Stretching zero-point energy of dibromoketene

Consider the 4 bonds of dibromoketene (SMILES O=C=C(Br)Br), leaving out all other motion: 1 and 2 are C–Br (1.893 Å, a = 1.67 Å⁻¹); 3 is C–C (1.323 Å, a = 1.96 Å⁻¹); 4 is C–O (1.164 Å, a = 2.31 Å⁻¹). With Δrᵢ a bond's extension and aᵢ its Morse parameter, let xᵢ = aᵢΔrᵢ ∈ ℝ, pᵢ = −i∂/∂xᵢ and yᵢ = 1 − exp(−xᵢ). Wilson's kinetic matrix and B3LYP/def2-SVP force constants, rounded and without couplings under 0.4%, give symmetric matrices g and f. In cm⁻¹, H = p·gp + y·fy, with

p·gp = 4.514(p₁² + p₂²) + 10.79p₃² + 13.12p₄² − 4.117p₁p₂ − 4.48(p₁p₃ + p₂p₃) − 12.72p₃p₄,
y·fy = 28540(y₁² + y₂²) + 63970y₃² + 78700y₄² + 6198y₁y₂ + 3857(y₁y₃ + y₂y₃) + 701.7(y₁y₄ + y₂y₄) + 7842y₃y₄.

Bound its lowest eigenvalue E. All claims are about this model, not about experiment.

Bounds, including any figure marked "at least", are rounded outwards (lower ones down, upper ones up); within lower bounds, ε and d·η/2 are rounded up, while the full N is shrunk slightly. The percentages below come from the printed numbers.

Uncoupled, each bond would be a Morse oscillator with energy √(gᵢᵢfᵢᵢ) − gᵢᵢ/4, in all 2·357.800 + 828.107 + 1012.862 = 2556.569. Since |2gᵢⱼpᵢpⱼ| ≤ ε(gᵢᵢpᵢ² + gⱼⱼpⱼ²) for ε = |gᵢⱼ|/√(gᵢᵢgⱼⱼ), and likewise for f, paying for the cross terms leaves the shares (0.222, 0.222, −0.177, 0.465) of the gᵢᵢ and (0.837, 0.837, 0.852, 0.928) of the fᵢᵢ. With a share that is negative, this way of separating the bonds gives no useful bound.

Completing a square with any vector field F(x) gives p·gp ≥ div F − F·g⁻¹F. Take F = N(y − η) for a matrix N with diagonal d, so that div F = Σdᵢ(1 − yᵢ), and put η = f⁻¹d/2. What remains is a quadratic form, and

E ≥ tr N − d·η/2 whenever f − Nᵀg⁻¹N ⪰ 0.

For N = diag(117.1, 117.1, 295.8, 609.3) that matrix has the pivots 21600, 21400, 35100, 10.9, and E ≥ 1139.3 − 1.64. The choice N = √(gf) makes the matrix vanish. Its trace is half the sum of the harmonic frequencies 369.5, 817.8, 1302.1, 2258.6, which before their rounding is at least 2374.01. It has d = (317.15, 317.15, 764.48, 975.22) and η = (0.00462, 0.00462, 0.00534, 0.00589), whose unrounded values give d·η/2 ≤ 6.38. A rounded version that passes the test exactly is N = [317.15, −91.76, −148.25, −39.55; −91.76, 317.15, −148.25, −39.55; −57.21, −57.21, 764.48, −266.89; −16.25, −16.25, −207.06, 975.21], which gives 2367.61.

From above, take the product of exp(−bᵢ(1 − mᵢ)xᵢ + bᵢyᵢ), with b = (79.51, 79.51, 77, 77.45) and means ⟨y⟩ = m = (0.00525, 0.00525, 0.0058, 0.00612). Its energy is 1274.99 (kinetic) + 1275.00 (variances) + 7.40 (m·fm). Ritz's method multiplies it by polynomials in y. Each distance below is to the best opposite bound, 2367.63 or 2368.13, relative to the anharmonic correction 6.38.

method | bound | distance | time
N diagonal | ≥ 1137.66 | 19300% | 30 ms
N on bonds that meet (12 entries) | ≥ 2311.0 | 895% | 30 ms
N full (16 entries) | ≥ 2367.63 | 7.8% | 4 ms
degree 0 (1 function) | ≤ 2557.4 | 2970% | 30 ms
degree 2 (15 functions) | ≤ 2404.0 | 570% | 30 ms
degree 4 (70 functions) | ≤ 2377.0 | 147% | 30 ms
degree 6 (210 functions) | ≤ 2370.5 | 45% | 40 ms
degree 8 (495 functions) | ≤ 2368.8 | 18% | 40 ms
degree 12 (1820 functions) | ≤ 2368.17 | 8.5% | 80 ms
degree 16 (4845 functions) | ≤ 2368.13 | 7.8% | 200 ms

So 2367.63 ≤ E ≤ 2368.13 for dibromoketene, and the uncoupled value is too high by at least 180.

Forcing some entries of N to zero, and maximizing its trace again, shows what the 4 kinds of pair with the largest |NᵢⱼNⱼᵢ| are worth; the loss is the fall in the lower bound. Couplings are relative to the geometric mean of the diagonal, and the correlation of the y's is the Ritz state's.

pairs | bonds | in g | in f | correlation | loss
(3,4) | C–C, C–O | −0.535 | 0.055 | −0.319 | 450
(1,3) (2,3) | C–Br, C–C | −0.321 | 0.045 | −0.208 | 330
(1,2) | C–Br, C–Br | −0.456 | 0.109 | −0.366 | 170
(1,4) (2,4) | C–Br, C–O | 0 | 0.007 | −0.034 | 57

Gaps and ratios use the printed bounds unless stated. Intermediate decimals and uncertified values are each rounded from full precision. The final lower bound is that of the full N, kept to eight decimals. The rounded N that is printed proves less.